Moment hierarchy for the spin-1/2 Heisenberg model on the breathing kagome lattice, J = (1, −0.3)

Spins 1/2 sit on the infinite breathing kagome lattice. Its 2D cell has three sites (A1 to A3), and A2(1,−1) is A2 shifted by (1,−1) cells. Each cell's six bonds form two symmetry classes:
class 1, J₁ = 1: A1–A2, A1–A3, A2–A3 (making triangles)
class 2, J₂ = −0.3: A1–A2(1,−1), A1–A3(0,−1), A2–A3(−1,0) (making triangles)
H = Σ J Sᵢ·Sⱼ counts each bond once, with ħ = 1. Bound the ground-state energy per site, e.

Bounds and proved ranges are rounded outwards (lower ends down, upper ends up), and a tiny safety margin can shift even round values. Gaps and percentages come from the printed numbers.

Let c₁, c₂ be the means of ⟨S·S⟩ over each class. Then e = c₁ − 0.3 c₂. Adding angular momenta shows −c₂ ≥ −1/4 on a bond and 3c₁ ≥ −3/4 on a triangle (A1, A2, A3). Multiplying by 0.3 and 1/3 and summing gives e ≥ −0.3250.

Any state bounds e from above. These repeat a unit along the given cell vectors, perhaps with commuting or disjoint gates on top, so that interval arithmetic can evaluate them on the infinite lattice.
optimized unit | repeated by | e ≤
nine unentangled spins | (1,1) (1,−2) | −0.2 + 10⁻⁶
nine spins with 18 commuting gates exp(−iθSᶻSᶻ), one a bond, in local axes | (1,1) (1,−2) | −0.2901
one 15-site and one 3-site cluster | (3,−3) (1,1) | −0.2918
one 15-site and one 3-site cluster joined by three 4-site and two 3-site gates | (3,−3) (1,1) | −0.2922

The matrix ⟨P†Q⟩ over any list of operators is positive semidefinite in every state. A ground state averaged over symmetries keeps its energy, so entries can be equated under translations and 6 point operations, and many vanish or coincide by spin symmetries and time reversal. Optimizing over the remaining entries, or moments, is a semidefinite program, whose dual certificate is verified in interval arithmetic. The list is centred on A1, with 1 included, and reach is the sum of an operator's sites' distances from the centre, in bonds. For example, with A1, A2, A3(0,−1) as sites 0 to 2, the matrix's real part, summed over components, includes
P \ Q | S₀ | S₁ | S₂ | iS₀×S₁ | iS₀×S₂
S₀ | 3/4 | c₁ | c₂ | −c₁ | −c₂
S₁ | c₁ | 3/4 | ⟨S₁·S₂⟩ | c₁ | 0
S₂ | c₂ | ⟨S₁·S₂⟩ | 3/4 | 0 | c₂
iS₀×S₁ | −c₁ | c₁ | 0 | 3/8 − (1/2)c₁ | (1/2)⟨S₁·S₂⟩
iS₀×S₂ | −c₂ | 0 | c₂ | (1/2)⟨S₁·S₂⟩ | 3/8 − (1/2)c₂

rung | operators added (how many) | moments | e ≥ | relative gap to −0.2922 | uncertified c₁, c₂ | seconds
1 | Sᵢ to reach 1 (5) | 4 | −0.6001 | 105% | −0.38, 0.75 | <0.1
2 | Sᵢ to reach 5 (67) | 70 | −0.6001 | 105% | −0.38, 0.75 | <0.1
3 | Sᵢ·Sⱼ on bonds to reach 5 (34) | 133 | −0.3251 | 11% | −0.25, 0.25 | <0.1
4 | Sᵢ×Sⱼ on bonds to reach 7 (64) | 379 | −0.3215 | 10% | −0.25, 0.24 | 0.2
5 | rank-2 SᵢSⱼ on bonds to reach 5 (34) | 379 | −0.3215 | 10% | −0.25, 0.24 | 0.2
6 | products of spins two steps apart to reach 3 (60) | 926 | −0.3118 | 6.7% | −0.25, 0.21 | 0.7
7 | three-spin products to reach 3 (56) | 1363 | −0.3069 | 5.0% | −0.25, 0.20 | 2
8 | Sᵢ to reach 7 (125); products of spins two steps apart to reach 7 (348); three-spin products to reach 7 (240) | 6955 | −0.3048 | 4.3% | −0.25, 0.20 | 71
Rank 2 is the symmetric traceless part of the tensor product, and pairs two steps apart get all three products. Three-spin products live on connected triples, as Sᵢ(Sⱼ·Sₖ) and Sᵢ·(Sⱼ×Sₖ). The levels of a bond require −c₂ ≥ −0.25, but rungs 1 and 2 have −0.75 and −0.75. Rung 3 has −0.25.

Starting from rung 7's −0.3069, each group of operators is either dropped or extended by one shell, and the extensions' gains were used to choose rung 8:
operators | e ≥ if dropped | next reach (how many) | moments | e ≥ if extended
Sᵢ | −0.3095 | 6 (95) | 1610 | −0.3068
Sᵢ·Sⱼ on bonds | −0.3072 | 6 (44) | 1405 | −0.3069
Sᵢ×Sⱼ on bonds | −0.3092 | 8 (76) | 1467 | −0.3069
rank-2 SᵢSⱼ on bonds | −0.3069 | 6 (44) | 1405 | −0.3069
products of spins two steps apart | −0.3091 | 4 (114) | 1726 | −0.3063
three-spin products | −0.3118 | 4 (88) | 1855 | −0.3062
Dropping three-spin products costs most, 0.0049 or 33% of that rung's gap. Adding Sᵢ·Sⱼ on bonds gained 0.275 at first, but only 0.0003 of that is lost by dropping them now.

Rung 8 raises the −0.3250 worked out above to −0.3048, with a separate certificate that isn't printed. So −0.3048 ≤ e ≤ −0.2922, which is 0.0922 to 0.1048 below the unentangled state's −0.2. Diagonalizing 18 sites with periods (3,−3) (1,1) gives an uncertified −0.3024. Minimizing and maximizing a mean under rung 7 and e ≤ −0.2922 bounds it too.
symmetry-averaged mean | rung 8, uncertified | best trial state | proved range
c₁ | −0.246 | −0.243 | −0.251 to −0.221
c₂ | 0.195 | 0.163 | 0.140 to 0.235
S·S on A1–A2(1,0) (2 steps) | −0.121 | not run | −0.199 to 0.011
S·S on A1–A1(0,1) (2 steps) | −0.127 | not run | −0.243 to 0.010
S·S on A1–A1(1,0) (3 steps) | −0.087 | not run | −0.300 to 0.243
S·S on A1–A2(−1,0) (3 steps) | 0.170 | not run | ≥ −0.168
S·S on A1–A1(1,1) (4 steps) | 0.158 | not run | not run

At other values of J₂, rung 7 and a state with commuting gates, its repeating unit and angles chosen afresh for each row, give these bounds, beside the rung's uncertified means:
J₂ | e ≥ | e ≤ | relative gap | c₁ | c₂ | S·S on A1–A2(1,0)
−0.9 | −0.4353 | −0.4032 | 8.0% | −0.23 | 0.22 | −0.14
−0.7 | −0.3910 | −0.3621 | 8.0% | −0.24 | 0.22 | −0.14
−0.5 | −0.3481 | −0.3240 | 7.4% | −0.24 | 0.21 | −0.14
−0.1 | −0.2682 | −0.2618 | 2.4% | −0.25 | 0.19 | −0.12
0.1 | −0.2696 | −0.2561 | 5.3% | −0.25 | −0.20 | 0.02
0.5 | −0.3539 | −0.2956 | 20% | −0.24 | −0.22 | 0.03